Sum-rule bounds on the π polarizability of 3-aminoaniline

3-Aminoaniline, C₆H₈N₂, is the planar ring C(NH₂)–CH–C(NH₂)–CH–CH–CH, numbered 1 to 6 in that order, with N7 on C1 and N8 on C3. The ring atoms lie on a circle in the yz plane, with z pointing from its centre to C2 and numbers increasing from +z towards +y, and outside bonds are radial (120° angles within substituents). Its bonds, and their symmetric copies, are C1–C2 = 1.41, C3–C4 = 1.41, C4–C5 = 1.39, C1–N7 = 1.38, N–H = 1.01 and C–H = 1.09 Å. Ĥ is the Coulomb Hamiltonian of 10 π electrons (48 more are frozen) in 8 orbitals: π₁² π₂² π₃² π₄² π₅² of Hartree–Fock (RHF) in cc-pVDZ, and the 3 virtual π combinations closest to the STO-3G space. Its rounded integrals define a finite-basis problem, not the continuum one. Energies are in Eh, with totals counted from E(RHF) = −340.789 Eh. The Fock levels are π₁ −0.533 (18% each on C1 and C3), π₂ −0.481 (35% each on N7 and N8), π₃ −0.401 (27% on C5), π₄ −0.295 (48% on C2), π₅ −0.262 (31% each on C4 and C6), π₆ 0.265 (38% on C5), π₇ 0.282 (29% each on C1 and C3) and π₈ 0.490 (18% each on C1 and C3). Percentages are uncertified weights of orbitals on atoms and, below, of vectors in excitations i → a of the RHF determinant (only the largest are listed).

ψ is the lowest of 606 ¹A₁ states (in C₂v). An excited state n, at ω above it, has strength s = |⟨n|Y|ψ⟩|², where Y sums the electrons' coordinates. Bound α_yy = 2Σs/ω, and likewise α_zz, in atomic units, from the sums m_k = Σsωᵏ, which are expectation values in ψ, and a sharp floor under ω. Bounds are rounded outwards. Widths are taken from the printed bounds; other table entries, intermediate steps and diagnostics use unrounded values.

Y takes ψ into 570 excited ¹B₂ states, as 45% π₄ → π₇ and 43% π₅ → π₆. The lowest (50% π₅ → π₆) has ω ≥ Δ = 0.240. Both ψ and Δ come from an untimed diagonalization, and are then verified. The sums are m₀ = 6.60238, m₁ = 2.55822, m₂ = 1.02900 and m₃ = 0.444043. Putting every ω at Δ gives Unsöld's α_yy ≤ 2m₀/Δ = 13.205/0.240 ≈ 55.1. The mean is a₁ = m₁/m₀ = 0.38747, so by convexity α_yy ≥ 13.205/0.38747 ≈ 34.0. With the variance b₁² = m₂/m₀ − a₁² ≈ 0.00572, the worst case is a 2×2 matrix with elements a₁, b₁ and a* that has one level at Δ. That needs a* = 0.240 + 0.00572/(0.38747 − 0.240) ≈ 0.2788, so α_yy ≤ 13.205/(0.38747 − 0.00572/0.2788) ≈ 36.0. From m₃ the true element is a₂ ≈ 0.8132, and 13.205/(0.38747 − 0.00572/0.8132) > 34.70 is a lower bound again. In general the sums through m_2k fix k Lanczos steps, and α_yy = 2m₀/(a₁ − b₁²/(a₂ − b₂²/…)). As the derivatives of 1/ω alternate in sign, this is too low when cut off after a_k (Gauss), and too high when closed by the a* that puts a pole at Δ (Radau):
k | a_k | b_k | a* | α_yy ≥ | ≤ | width/middle
1 | 0.3875 | 0.07563 | 0.2788 | 34.0 | 36.0 | 5.7%
2 | 0.8132 | 0.3105 | 0.4204 | 34.70 | 34.97 | 0.78%
3 | 0.9836 | 0.4636 | 0.6217 | 34.797 | 34.857 | 0.17%
4 | 1.041 | 0.4743 | 0.7765 | 34.825 | 34.842 | 0.049%
5 | 1.164 | 0.5912 | 1.142 | 34.8344 | 34.8393 | 0.014%

The 5 steps take 2 ms. At k = 2, Gauss puts the rounded strengths 6.412 at 0.374 and 0.191 at 0.826, and Radau 0.411 at 0.240, 6.112 at 0.390 and 0.079 at 0.991. The uncertified spectrum's main lines are 0.124 at 0.240 (50% π₅ → π₆), 4.12 at 0.372 (38% π₄ → π₇) and 1.87 at 0.377 (18% π₅ → π₈). Radau's pole at Δ gives 9.8% of its bound, but the real level only 3.0% of α_yy. The upper side has 49% of the unrounded slack. The oscillator strengths sum to 2m₁ = 5.12, against 10 active electrons.

Z takes ψ into 605 excited ¹A₁ states, as 49% π₅ → π₇, 24% π₄ → π₆ and 16% π₃ → π₆. The lowest (60% π₅ → π₇) has ω ≥ Δ = 0.332. Here m₀ = 4.961, so α_zz ≤ 9.921/0.332 ≈ 29.9, and then:
k | a_k | b_k | a* | α_zz ≥ | ≤ | width/middle
1 | 0.4128 | 0.08558 | 0.4227 | 24.0 | 25.1 | 4.5%
2 | 0.7669 | 0.3080 | 0.6076 | 24.60 | 24.76 | 0.65%
3 | 0.9161 | 0.3967 | 0.8421 | 24.696 | 24.725 | 0.12%

By each table's last row, the difference α_yy − α_zz lies in [10.1094, 10.1433], and its sign is settled at k = 1. At a frequency ν < 0.240, 2/ω becomes 1/(ω − ν) + 1/(ω + ν). At k = 5, the ν² coefficient of α_yy lies in [253.1, 254.2], and α_yy(ν) in:
ν | k = 1 | k = 2 | k = 5
0.072 | [35.2, 37.9] | [36.02, 36.42] | [36.200, 36.213]
0.14 | [39.1, 44.9] | [40.2, 41.4] | [40.678, 40.753]
0.22 | [50.2, 105.2] | [52.8, 67.7] | [54.6, 57.9]